Temple's inequality for a sech-type well on the line

A particle on the line has H = −d²/dx² + V with V = 10 sech²x − 20 sech⁴x (ħ²/2m = 1). E₀ is its lowest energy. Enclose E₀ from the mean and variance of H in simple states, with a proved bound on the next level.

Bounds are rounded outwards (lower ones down, upper ones up), and energy variances are rounded up. Gaps and percentages come from the rounded numbers as printed.

The ground state has no node, so work among even states. Put y = sech²x ∈ (0, 1], so that y′ = −2y tanh x, tanh²x = 1 − y and V = 10y − 20y².

Let E₁ be the bottom of the rest of the spectrum in this sector. The Pöschl–Teller potential V₀ = −88y/9 has levels eₙ = −(8/3 − 2n)² for n < 4/3, and a continuum from 0. Since
  V − V₀ + 2/9 = 2/9 + 178y/9 − 20y² = (1 − y)(2/9 + 20y) ≥ 0
min–max gives E₁ ≥ −4/9 − 2/9 = −2/3.

If E₁ ≥ ρ, then (H − E₀)(H − ρ) ≥ 0, so a state of mean energy η < ρ and variance σ² gives Temple's bounds η − σ²/(ρ − η) ≤ E₀ ≤ η. Take ρ = −2/3.

For ψ = φ = sech⁴x, (H + 16)ψ = (30y − 20y²)φ. Averaging over the normalized φ², ⟨yⁿ⁺¹⟩/⟨yⁿ⟩ = 2(n + 4)/(2n + 9), so ⟨y⟩ = 8/9, ⟨y²⟩ = 80/99, ⟨y³⟩ = 320/429 and ⟨y⁴⟩ = 896/1287. Then
  (ψ, (H + 16)ψ) = ⟨30y − 20y²⟩ = 80/3 − 1600/99 = 1040/99
  ‖(H + 16)ψ‖² = ⟨900y² − 1200y³ + 400y⁴⟩ = 8000/11 − 128000/143 + 358400/1287 = 142400/1287
so η = −16 + 1040/99 = −544/99 and σ² = 142400/1287 − (1040/99)² < 0.289. Thus E₀ ≥ −544/99 − 0.289/(−2/3 + 544/99) > −5.555.

So −5.555 ≤ E₀ ≤ −5.494, a gap of 1.4% of the zero-point energy (4.49). Numerically (uncertified) E₀ ≈ −5.5085. On the same scale the lower bound misses it by 1.0%, and the upper by 0.32%. Weinstein's η − σ, which is first order in σ, gives only E₀ ≥ −6.033 for this state.